A particle in a convex triangle

The vertices are A(0, 0), B(3, 0) and C(0, 2). Bound the lowest eigenvalue λ of the continuum −∇² with hard walls.

Bounds are rounded outwards (lower ones down, upper ones up), and mean energies are rounded up. Gaps come from the printed bounds.

Each side has a linear function d that vanishes on it, and a point's distance from it is d/|∇d|.

side | function | length | value at (3/4, 3/4) | length/distance
AB | d₁ = y | 3 | 3/4 | 4
BC | d₂ = 6 − 2x − 3y | √13 | 9/4 | 52/9
CA | d₃ = x | 2 | 3/4 | 8/3

The area is S = 3, the perimeter P = 8.6056, and the last column adds up to Q = 12.444. As 3d₁ + d₂ + 2d₃ = 6, the inradius is R ≤ 6/(3 + √13 + 2) ≤ 0.6973. With j = 2.4048255… the first zero of J₀, the classical inequalities for convex regions give:

name | inequality | bound
Hersch | λ ≥ (π/2R)² | 5.074
Makai | λ ≥ (πP/4S)² | 5.075
Faber–Krahn | λ ≥ πj²/S | 6.056
Pólya–Szegő | λ ≤ j²Q/2S | 12.00
Pólya | λ ≤ (πP/2S)² | 20.31

Next, |∇ψ|² = (1/13)(2∂xψ − 3∂yψ)² + (1/13)(3∂xψ + 2∂yψ)². The longest chords in these directions are (2/3)×(2, −3) (between C and (4/3, 0)) and (1/2)×(3, 2) (between A and (3/2, 1)). On a chord t×v, the squared derivative along v costs at least π²/t², so λ ≥ π²(9/52 + 4/13) ≥ 4.745.

Barta's bound is the infimum of −∇²φ/φ for a positive φ. With φ = d₁ d₂ d₃^0.9 that ratio is

0.09/d₃² + 6/(d₁d₂) + 3.6/(d₂d₃).

Exact Bernstein coefficients on 16 triangles show it to be at least 5.55. At (0.6, 0.6), where d = (0.6, 3, 0.6), it is 5.583. This bound is below Faber–Krahn's.

Crouzeix–Raviart elements prove λ₂ ≥ 16.2, so Temple's bound is mean − variance/(16.2 − mean). The trial states are d₁d₂d₃ times a polynomial. The mean energy and variance below belong to the polynomial that is best for Temple, and Rayleigh's upper bound has its own.

degree | terms | mean | variance | Temple | Rayleigh | gap/Rayleigh | time
0 | 1 | 10.12 | 70.2 | no bound | 10.12 | – | 4 ms
1 | 3 | 9.068 | 26.55 | 5.345 | 9.060 | 41% | 4 ms
2 | 6 | 8.931 | 6.066 | 8.096 | 8.700 | 6.9% | 6 ms
4 | 15 | 8.6245 | 0.58 | 8.547 | 8.574 | 0.31% | 10 ms
6 | 28 | 8.57096 | 0.0093 | 8.56974 | 8.57029 | 0.0064% | 20 ms
8 | 45 | 8.57025226 | 3.33×10⁻⁵ | 8.5702478 | 8.5702519 | 4.8×10⁻⁵% | 30 ms

Lehmann–Goerisch with 316 quintic finite-element functions gives 8.57025157 ≤ λ ≤ 8.57025191. Rayleigh's 8.5702519 remains the best upper bound.